Choosing moments to bound the energy of 1,2,4,5-tetramethylenebenzene in the Hubbard model

The molecule is C₁₀H₁₀, with the SMILES [CH2]C1=CC(=C)C(=C)C=C1[CH2]. Its 10 carbons, numbered in that order, have one π orbital each, and the 10 bonds are 1–2–3–4–5, 6–7, 8–9–10, 2–9, 4–6 and 6–8. The Hamiltonian is H = −t Σ hᵢⱼ + U Σ nᵢ↑nᵢ↓, where hᵢⱼ = Σσ (c†ᵢσ cⱼσ + h.c.) hops along a bond. Here t = 1 and U = 6, so energies are in units of t.

E₀ is the lowest energy of this finite lattice model with 10 π electrons. Which of nine families of constraints raise a lower bound on it most?

Bounds are rounded outwards (lower ones down, upper ones up), and in the table of candidates, shares between 1.5% and 2% are rounded down. Unless stated otherwise, gaps and percentages come from the printed numbers.

The Hückel levels are ±2.303, ±1.618, ±1.303, ±0.618 and 0 (twice), so 10 free electrons leave an open shell, with two in the two orbitals at 0, at a total of −11.68. With the interaction, the best determinant found, which breaks spin symmetry with |n↑ − n↓| up to 0.95, gives E₀ ≤ −3.2076, and a Lanczos vector of spin 0 over 63,504 determinants gives E₀ ≤ −4.0315. Their difference, 0.8239, serves as the correlation energy.

A ground state makes the matrix ⟨A†B⟩ positive semidefinite for A, B in any list of operators, and has ⟨A†(Σnᵢ − 10)⟩ = 0, so the least ⟨H⟩ under these conditions is a lower bound. The first list has 1, cᵢσ, nᵢ, nᵢ↑nᵢ↓, cᵢ↑cᵢ↓, the spins Sᵢ and their adjoints. Averaging over spin rotations, particle–hole conjugation and the four permutations of the atoms that preserve H leaves 72 unknown moments, and the bound is −11.6833, which up to rounding is no better than dropping the interaction. No state has the optimal moments found. They make atom 2 empty, single and double with probabilities p₀ = 0.000, p₁ = 1.000 and p₂ = 0.000, for which Cauchy–Schwarz limits √(⟨h₁₂⟩² + ⟨h₂₃⟩² + ⟨h₂₉⟩²) to √(8p₁)(√p₀ + √p₂) = 0.00, yet they have √(1.449² + 1.109² + 0.725²) = 1.96.

At atom 2 the equations of motion are
  [c₂↑, H] = −c₁↑ − c₃↑ − c₉↑ + 6n₂↓c₂↑,
  [n₂↓c₂↑, H] = 6n₂↓c₂↑ − (n₂↓c₁↑ − S⁻₂c₁↓ + c†₁↓c₂↑c₂↓) − (n₂↓c₃↑ − S⁻₂c₃↓ + c†₃↓c₂↑c₂↓) − (n₂↓c₉↑ − S⁻₂c₉↓ + c†₉↓c₂↑c₂↓).
They suggest some of these nine candidates, each taken together with adjoints, spin-rotated images and i ↔ j:
- Hubbard operators: nᵢ↓cᵢ↑ on the 10 atoms
- bond hops: c†ᵢσ cⱼσ′ on the 10 bonds
- spin-dressed electrons: Sᶻᵢcⱼ↑ + S⁻ᵢcⱼ↓ on the 10 bonds
- charge-dressed electrons: nᵢcⱼ↑ on the 10 bonds
- exchange operators: Sᵢ·Sⱼ on the 10 bonds
- assisted hops: Σσ (nᵢ,−σ − ½)c†ᵢσ cⱼσ on the 10 bonds
- distant spin dressings: Sᶻᵢcₖ↑ + S⁻ᵢcₖ↓ on the 14 pairs i, k two bonds apart
- three-site operators: the spin-½ parts of c†cc, one factor per atom, on the 14 connected triples
- three-site density matrices: ρ ⪰ 0 on the 14 connected triples

Each round tries every candidate left. The table gives the share of the remaining gap that it closes, and the best is kept. A row ends when its family is kept. We stop after six rounds. Figures for sets whose bounds aren't printed use unrounded values.

candidate | round 1 | round 2 | round 3 | round 4 | round 5 | round 6
Hubbard operators | 86%
bond hops | 83% | 2% | 17% | 1% | 3% | 1.7%
spin-dressed electrons | 0% | 57%
charge-dressed electrons | 71% | 19% | 3% | 7% | 17%
exchange operators | 0% | 0% | 0% | 0% | 0% | 0%
assisted hops | 52% | 0% | 0% | 0% | 1% | 0%
distant spin dressings | 0% | 27% | 58%
three-site operators | 0% | 12% | 57% | 19%
three-site density matrices | 79% | 27% | 50% | 4% | 5% | 8%

round | added | moments | largest block | seconds for the kept set | E₀ ≥ | gap/correlation energy
1 | Hubbard operators | 91 | 6 | 0.05 | −5.1274 | 133%
2 | spin-dressed electrons | 155 | 11 | 0.08 | −4.4980 | 57%
3 | distant spin dressings | 317 | 18 | 0.2 | −4.2256 | 24%
4 | three-site operators | 1118 | 39 | 3.5 | −4.1886 | 19%
5 | charge-dressed electrons | 1339 | 44 | 5.4 | −4.1623 | 16%
6 | three-site density matrices | 1402 | 44 | 6.2 | −4.1521 | 15%

The spin-dressed electrons work together with the Hubbard operators: they raise the bound by under 0.001 in round 1, but by 0.6294 in round 2. Once the Hubbard operators are in, the gain from bond hops falls from 6.347 to 0.023. Leaving one family out of the final set multiplies its gap by 1.43 (Hubbard operators), 3.1 (spin-dressed electrons), 1.17 (distant spin dressings), 1.35 (three-site operators), 1.24 (charge-dressed electrons) and 1.08 (three-site density matrices).

Here are some uncertified moments of the optima found, beside the symmetry-averaged trial state's. Spin correlations are left out where the energy needn't fix them yet.

moment | round 1 | round 2 | round 6 | trial state
⟨n₁↑n₁↓⟩ | 0.031 | 0.033 | 0.034 | 0.035
⟨n₂↑n₂↓⟩ | 0.079 | 0.076 | 0.076 | 0.076
⟨n₃↑n₃↓⟩ | 0.053 | 0.057 | 0.058 | 0.054
⟨h₁₂⟩ | 0.913 | 0.851 | 0.826 | 0.861
⟨h₂₃⟩ | 0.829 | 0.783 | 0.758 | 0.699
⟨h₂₉⟩ | 0.724 | 0.637 | 0.585 | 0.552
⟨S₁·S₂⟩ | – | −0.462 | −0.422 | −0.451
⟨S₂·S₃⟩ | – | −0.392 | −0.332 | −0.304
⟨S₂·S₉⟩ | – | −0.298 | −0.188 | −0.185

With the multipliers checked in interval arithmetic, the families kept give −4.1521 ≤ E₀ ≤ −4.0315. For other values of U, here is the bracket with the first list and Hubbard operators, and the share of it that one more family closes.

U | 1 | 2 | 4 | 8 | 16
E₀ ≤ | −9.571 | −7.866 | −5.468 | −3.148 | −1.642
E₀ ≥ | −9.894 | −8.481 | −6.462 | −4.206 | −2.370
bond hops | 0% | 0% | 1% | 2% | 1%
spin-dressed electrons | 58% | 59% | 58% | 58% | 60%
charge-dressed electrons | 12% | 14% | 18% | 20% | 17%
exchange operators | 0% | 0% | 0% | 0% | 0%
assisted hops | 0% | 0% | 0% | 0% | 0%
distant spin dressings | 51% | 44% | 34% | 22% | 11%
three-site operators | 10% | 12% | 13% | 10% | 5%
three-site density matrices | 21% | 21% | 24% | 29% | 32%